Weighted clusters for the spin-1/2 ring-exchange model on the stacked triangular lattice, J = (1, 1), K = 0.2

Spins 1/2 sit on the infinite stacked triangular lattice (identical layers directly above each other). Its 3D cell has one site (A), and A(1,0,0) is A shifted by (1,0,0) cells. Each cell's four bonds form two symmetry classes:
class 1, J₁ = 1: A–A(1,0,0), A–A(0,1,0), A–A(1,−1,0) (in a layer, making sheets)
class 2, J₂ = 1: A–A(0,0,1) (between layers, making chains)
H = Σ J Sᵢ·Sⱼ + K Σ R counts each bond once, with K = 0.2 and ħ = 1. Each cell has a term R on the rings A–A(0,0,1)–A(0,1,1)–A(0,1,0), A–A(0,0,1)–A(1,−1,1)–A(1,−1,0) and A–A(0,0,1)–A(1,0,1)–A(1,0,0). It is the cyclic permutation of the four spins plus its inverse. Bound the ground-state energy per site, e.

Bounds are rounded outwards (lower ones down, upper ones up). Gaps and percentages come from the printed numbers.

Let c₁, c₂ be the means of ⟨S·S⟩ over each class and r that of ⟨R⟩ over the rings. Then e = 3c₁ + c₂ + 0.6 r. One bond has S·S = −3/4, 1/4 at total spin 0, 1, with levels −0.75, 0.25. R lies between −2 and 2. Term by term, e ≥ −4 × 0.75 − 3 × 0.4 = −4.2000.

Any state bounds e from above. These repeat a unit along the given cell vectors, perhaps with commuting or disjoint gates on top, so that interval arithmetic can evaluate them on the infinite lattice.
optimized unit | repeated by | e ≤
six unentangled spins | (2,−1,0) (1,1,0) (0,0,2) | −0.625 + 10⁻⁶
one 6-site cluster | (2,−1,0) (1,1,0) (0,0,2) | −0.6753
one 6-site cluster joined by two 3-site gates | (2,−1,0) (1,1,0) (0,0,2) | −0.7033

For Anderson's cluster bound, spread one cell's total couplings, 3 for c₁, 1 for c₂ and 0.6 for r, over the matching terms in a cluster, to make an operator W. Averaged over its symmetry copies, ⟨W⟩ = e in the ground state, so e ≥ λ for its lowest eigenvalue λ. The weights can be tuned, and other terms added with weights that cancel over equivalent places, since neither changes that average. These are six of 39 clusters tried with tuned weights, each the best trade-off of bound and simplicity in its size range, except III, picked as a weaker contrast:
I, a class-1 bond with four of its twelve neighbours: A, A(1,0,0), A(0,0,1), A(0,0,−1), A(1,0,1), A(1,0,−1)
II, a square with four of its 20 neighbours: A, A(1,0,0), A(1,0,1), A(0,0,1), A(0,1,0), A(1,−1,0), A(0,1,1), A(1,−1,1)
III, a class-1 triangle with six of its 15 neighbours: A, A(1,0,0), A(0,1,0), A(0,0,1), A(0,0,−1), A(1,0,1), A(1,0,−1), A(0,1,1), A(0,1,−1)
IV, a square with seven of its 20 neighbours: A, A(1,0,0), A(1,0,1), A(0,0,1), A(−1,0,0), A(0,1,0), A(1,−1,0), A(0,1,1), A(1,−1,1), A(0,−1,0), A(−1,1,0)
V, a class-1 triangle with ten of its 15 neighbours: A, A(1,0,0), A(0,1,0), A(1,1,0), A(1,−1,0), A(2,0,0), A(2,−1,0), A(0,0,1), A(0,0,−1), A(0,1,1), A(0,1,−1), A(1,0,1), A(1,0,−1)
VI, a class-2 bond with its 14 neighbours: A, A(0,0,1), A(0,0,−1), A(0,0,2), A(1,0,0), A(−1,0,0), A(0,1,0), A(0,−1,0), A(1,−1,0), A(−1,1,0), A(1,0,1), A(−1,0,1), A(0,1,1), A(0,−1,1), A(1,−1,1), A(−1,1,1)

The table has certified lower bounds on e, with the number of free weights in brackets. The gap is from a row's best bound to the best trial state's energy, relative to 0.8533, that state's depth below the infinite-temperature energy 0.15.
cluster | sites | bonds by class | equal weights | tuned weights | added pair terms | added four-site terms | gap | seconds
I | 6 | 3+4 | −2.2360 | −2.0527 (1) | none free | none free | 158% | <0.1
II | 8 | 10+4 | −1.5961 | −1.4643 (3) | −1.4415 (4) | −1.3929 (13) | 81% | 0.5
III | 9 | 9+6 | −1.4766 | −1.4764 (1) | none free | −1.4753 (3) | 90% | 0.2
IV | 11 | 17+4 | −1.5692 | −1.3374 (13) | −1.3028 (29) | not run | 70% | 1
V | 13 | 18+6 | −1.4136 | −1.2332 (10) | −1.2060 (21) | not run | 59% | 1
VI | 16 | 24+9 | −1.2772 | −1.1768 (4) | −1.1499 (6) | not run | 52% | 13
On VI, tuned weights close 17% of the gap from −1.2772 and added pair terms 4.7%. The 8 sites of II beat the 9 of III by 0.0824.

Number the sites of VI from 1 to 16. Each row's terms share its weight evenly.
for | terms | equal weight | mean in a ground state of that W | tuned weight
c₁ | 1–5, 1–6, 1–7, 1–8, 1–9, 1–10, 2–11, 2–12, 2–13, 2–14, 2–15, 2–16 | 1.5 | −0.153 | 2.51
c₁ | 5–7, 5–9, 6–8, 6–10, 7–10, 8–9, 11–13, 11–15, 12–14, 12–16, 13–16, 14–15 | 1.5 | −0.169 | 0.49
c₂ | 1–2 | 1/9 | 0.126 | 0.432
c₂ | 1–3, 2–4 | 2/9 | −0.296 | 0.232
c₂ | 5–11, 6–12, 7–13, 8–14, 9–15, 10–16 | 2/3 | −0.389 | 0.336
r | 1–2–11–5, 1–2–13–7, 1–2–15–9, 6–12–2–1, 8–14–2–1, 10–16–2–1 | 0.3 | −0.905 | 0.507
r | 6–12–14–8, 6–12–16–10, 7–13–11–5, 8–14–15–9, 9–15–11–5, 10–16–13–7 | 0.3 | −0.708 | 0.093
Equal weights let c₂ be −0.389 on 5–11 but 0.126 on the equivalent 1–2. Tuning gives these two terms the weights 0.056 and 0.43, and both means become −0.181 in a mixture of the tuned W's lowest states. For total Sᶻ = 1, 2, 3, 4, 5, W's lowest levels are −1.1769, −1.1769, −1.1769, −1.0498, −0.8578, and no other sector goes below the least of them. With these rounded weights, interval Cholesky factorization proves W ≥ −1.1769, so e ≥ −1.1769. The table's −1.1768 comes from a separate certificate, with the weights tuned to seven decimals.

That optimum still tells apart operators that the lattice makes equivalent. Added terms equalize the set below.
added terms | mean beforehand | weight
S·S on 1–11, 1–12, 1–13, 1–14, 1–15, 1–16, 2–5, 2–6, 2–7, 2–8, 2–9, 2–10 | 0.014 | −0.282
S·S on 3–5, 3–6, 3–7, 3–8, 3–9, 3–10, 4–11, 4–12, 4–13, 4–14, 4–15, 4–16 | 0.094 | 0.465
S·S on 5–13, 5–15, 6–14, 6–16, 7–11, 7–16, 8–12, 8–15, 9–11, 9–14, 10–12, 10–13 | −0.029 | −0.183
The seven earlier weights are now 2.533, 0.467, 0.409, 0.438, 0.153, 0.485, 0.115. With this rounding, W ≥ −1.1500, so e ≥ −1.1500, a gain of 0.0269. The table's −1.1499 comes from a separate certificate, with the weights tuned to seven decimals.

The best lower bound is the table's entry for VI with added pair terms, whose certificate isn't printed. So −1.1499 ≤ e ≤ −0.7033, which is 0.0783 to 0.5249 below the unentangled state's −0.625. Diagonalizing 16 sites with periods (2,0,1) (2,−2,−1) (0,2,−2) gives an uncertified −0.8632.
uncertified mean | optimum of cluster VI | best trial state | difference × coefficient in e
c₁ | −0.1573 | −0.1489 | 0.0252
c₂ | −0.1741 | −0.2541 | −0.0800
r | −0.8399 | −0.0046 | 0.5012
The last column adds up to 0.4464, which differs from cluster VI's gap of 0.4466 owing to rounding.

Retuning cluster V, without added terms, at other values of K gives these bounds, beside its uncertified means:
K | e ≥ | c₁ | c₂ | r
−0.4 | −1.9338 | −0.12 | −0.20 | 1.13
−0.2 | −1.2879 | −0.15 | −0.26 | 0.98
0 | −0.9014 | −0.18 | −0.37 | 0.24
0.4 | −1.7990 | −0.14 | −0.22 | −0.96
0.6 | −2.3830 | −0.13 | −0.21 | −0.98
1 | −3.5678 | −0.13 | −0.21 | −0.99
Used as a trial state at another K, the original ground state has energy e + (3r)(K − 0.2), which can't be below that row's bound. Since e ≤ −0.7033, K = 1 gives r ≥ (−3.5678 + 0.7033)/2.4 ≥ −1.194 and K = 0 gives r ≤ (−0.9014 + 0.7033)/(−0.6) ≤ 0.331.